Ground-state conditions on ⟨Z⟩ for the mixed-field Ising antiferromagnet on a 2/9-depleted simple cubic lattice, J = (1, 0.5, 1), g = 0.8, h = 2

Spins 1/2 with Pauli matrices X, Y, Z sit on an infinite simple cubic lattice with 2/9 of its sites removed. Its 3D cell has seven sites (A, B1 to B6), and B2(1,0,0) is B2 shifted by (1,0,0) cells. Each cell's 15 bonds form three symmetry classes:
class 1, J₁ = 1: A–B1, A–B2(1,0,0), A–B3, A–B4(1,0,0), A–B5(1,0,0), A–B6 (making six-arm stars)
class 2, J₂ = 0.5: B1–B2, B1–B5, B2–B3, B3–B4, B4–B6, B5–B6 (making hexagons)
class 3, J₃ = 1: B1–B4(0,1,1), B2–B6(0,0,1), B3–B5(0,−1,0) (making dimers)
H = Σ J ZᵢZⱼ − h Σ Xᵢ − g Σ Zᵢ counts each bond once, with g = 0.8 and h = 2. Bound m(A), the mean of ⟨Z⟩ over the A sites, from both sides, for every periodic state that has the least energy per site, e.

Bounds and ranges are rounded outwards (lower ends down, upper ends up). Widths and percentages come from the printed numbers.

Let z₁, z₂, z₃ be the means of ⟨ZZ⟩ over each class, x(A), x(B) those of ⟨X⟩ over each letter's sites and m(A), m(B) those of ⟨Z⟩ over each letter's sites. Then e = (6/7)z₁ + (3/7)z₂ + (3/7)z₃ − (2/7)x(A) − (12/7)x(B) − (4/35)m(A) − (24/35)m(B). A ground state is stationary, ⟨[H, O]⟩ = 0 for any local O. It is also stable, ⟨P†[H, P]⟩ ≥ 0, as no local operator P can lower its energy (Bratteli–Kishimoto–Robinson). Both conditions are linear in the state, so they survive averaging over symmetries.

Call A site 0 and its neighbours B1, B3, B6, B2(1,0,0), B4(1,0,0), B5(1,0,0) sites 1 to 6. Then
  [H, Z₀]/2i = 2Y₀
  [H, Y₀]/2i = 0.8 X₀ − 2Z₀ − X₀Z₁ − X₀Z₂ − X₀Z₃ − X₀Z₄ − X₀Z₅ − X₀Z₆
For P = aZ₀ + ibY₀, stability reads a²(2x(A)) + 2ab(2) + b²(0.8 m(A) + 2x(A) − 6z₁) ≥ 0 for all real a and b. In particular a = ±b gives 4x(A) + 0.8 m(A) − 6z₁ + 4 ≥ 0 and 4x(A) + 0.8 m(A) − 6z₁ − 4 ≥ 0.
Stationarity of Y₀Z₁, with equivalent strings merged, is
  −x(A) + 0.8 ⟨X₀Z₁⟩ + 2⟨Y₀Y₁⟩ − 2z₁ − 2⟨X₀Z₁Z₂⟩ − 2⟨X₀Z₁Z₄⟩ − ⟨X₀Z₁Z₅⟩ = 0.

Any state bounds e from above. These repeat a unit along the given cell vectors, perhaps with commuting or disjoint gates on top, so that interval arithmetic can evaluate them on the infinite lattice.
optimized unit | repeated by | e ≤
14 unentangled spins | (2,0,0) (0,1,0) (0,0,1) | −2.3497
14 spins with 30 commuting gates exp(−iθSᶻSᶻ), one a bond, in local axes | (2,0,0) (0,1,0) (0,0,1) | −2.3658
one 15-site and one 13-site cluster | (2,0,1) (2,0,−1) (0,1,0) | −2.3596
one 15-site and one 13-site cluster joined by five 4-site, one 3-site and one 2-site gate | (2,0,1) (2,0,−1) (0,1,0) | −2.3646

The matrix ⟨P†Q⟩ over any list of operators is positive semidefinite in every state. A ground state averaged over symmetries keeps its energy, so entries can be equated under translations and 12 point operations, and many vanish or coincide by spin symmetries and time reversal. Optimizing over the remaining entries, or moments, is a semidefinite program, whose dual certificate is verified in interval arithmetic. Lists are centred on A and B1, with 1 included, and reach is the sum of an operator's sites' distances from the centre, in bonds. This positivity uses X, Y, Z to reach 2 (57+48); H's own bond strings to reach 3 (24+18); other Pauli strings on bonds to reach 1 (48+32). Stability uses X, Y, Z to reach 1 (21+15); bond strings to reach 1 (54+36). The equations come from those short products O of two listed operators whose commutator needs no new moment. Each row minimizes and maximizes m(A), and also e where no trial energy is assumed.
row | constraints | moments | equations | m(A) | width, of the possible 2 | e | seconds for m(A)
1 | positivity, and e at most the unentangled state's | 856 | 0 | −0.247 to 0.229 | 24% | ≥ −2.3885 | 1
2 | positivity, and e at most the best trial state's | 856 | 0 | −0.176 to 0.168 | 17% | ≥ −2.3885 | 1
3 | positivity and stationarity, with no trial state | 856 | 38 | −0.946 to 0.935 | 94% | −2.3878 to 3.0013 | 1
4 | row 3, and stability for P on one site | 856 | 38 | −0.472 to 0.360 | 42% | −2.3878 to −2.0838 | 1
5 | row 3, and stability for sums of one-site operators | 856 | 38 | −0.376 to 0.288 | 33% | −2.3878 to −2.1704 | 1
6 | row 5, with bond strings in those sums | 1228 | 99 | −0.254 to 0.180 | 22% | −2.3867 to −2.2189 | 4
7 | row 6 without stationarity | 1228 | 0 | −0.292 to 0.217 | 25% | −2.3881 to −2.2109 | 3
8 | row 6, and e at most the best trial state's | 1228 | 99 | −0.083 to 0.063 | 7.3% | ≥ −2.3867 | 3
9 | row 8 with longer lists | 3346 | 500 | −0.069 to 0.051 | 6.0% | ≥ −2.3819 | 38

Row 9 takes X, Y, Z to reach 2 (57+48) for stability. The trial energy alone (row 2) leaves a window of 0.344, stability and stationarity alone (row 6) leave 0.434, and together (row 8) they leave 0.146. With no wavefunction at all, the conditions prove e ≤ −2.2189, which is weaker than even the unentangled state.

The rows' certificates aren't printed. Row 9 gives the best lower bound on e, and a trial state the best upper one. So −2.3819 ≤ e ≤ −2.3658, which is 0.0161 to 0.0322 below the unentangled state's −2.3497. Diagonalizing 14 sites with periods (2,0,0) (0,1,0) (0,0,1) gives an uncertified −2.3742.
The result is −0.069 ≤ m(A) ≤ 0.051, from row 9. The unentangled state has 0.010, and the best trial state has 0.006. Row 8 also bounds other symmetry-averaged means:
mean | proved range
z₁ | −0.662 to −0.533
z₂ | −0.537 to −0.386
z₃ | −0.560 to −0.426
ZZ on A–B2 (2 steps apart) | 0.442 to 0.656
ZZ on A–B2(0,0,−1) (2 steps apart) | 0.442 to 0.655
ZZ on A–A(1,0,0) (3 steps apart) | −0.836 to −0.436

At other fields, row 6 needs no trial state to give:
h | m(A) | e | width of e's range, relative to its lower end
0.5 | −0.907 to 0.889 | −1.7559 to −0.7913 | 55%
1 | −0.645 to 0.558 | −1.8812 to −1.2869 | 32%
1.5 | −0.424 to 0.337 | −2.0918 to −1.7525 | 16%
2.5 | −0.135 to 0.076 | −2.7609 to −2.6910 | 2.5%
3 | −0.060 to 0.024 | −3.1971 to −3.1686 | 0.89%
4 | 0.004 to 0.019 | −4.1426 to −4.1353 | 0.18%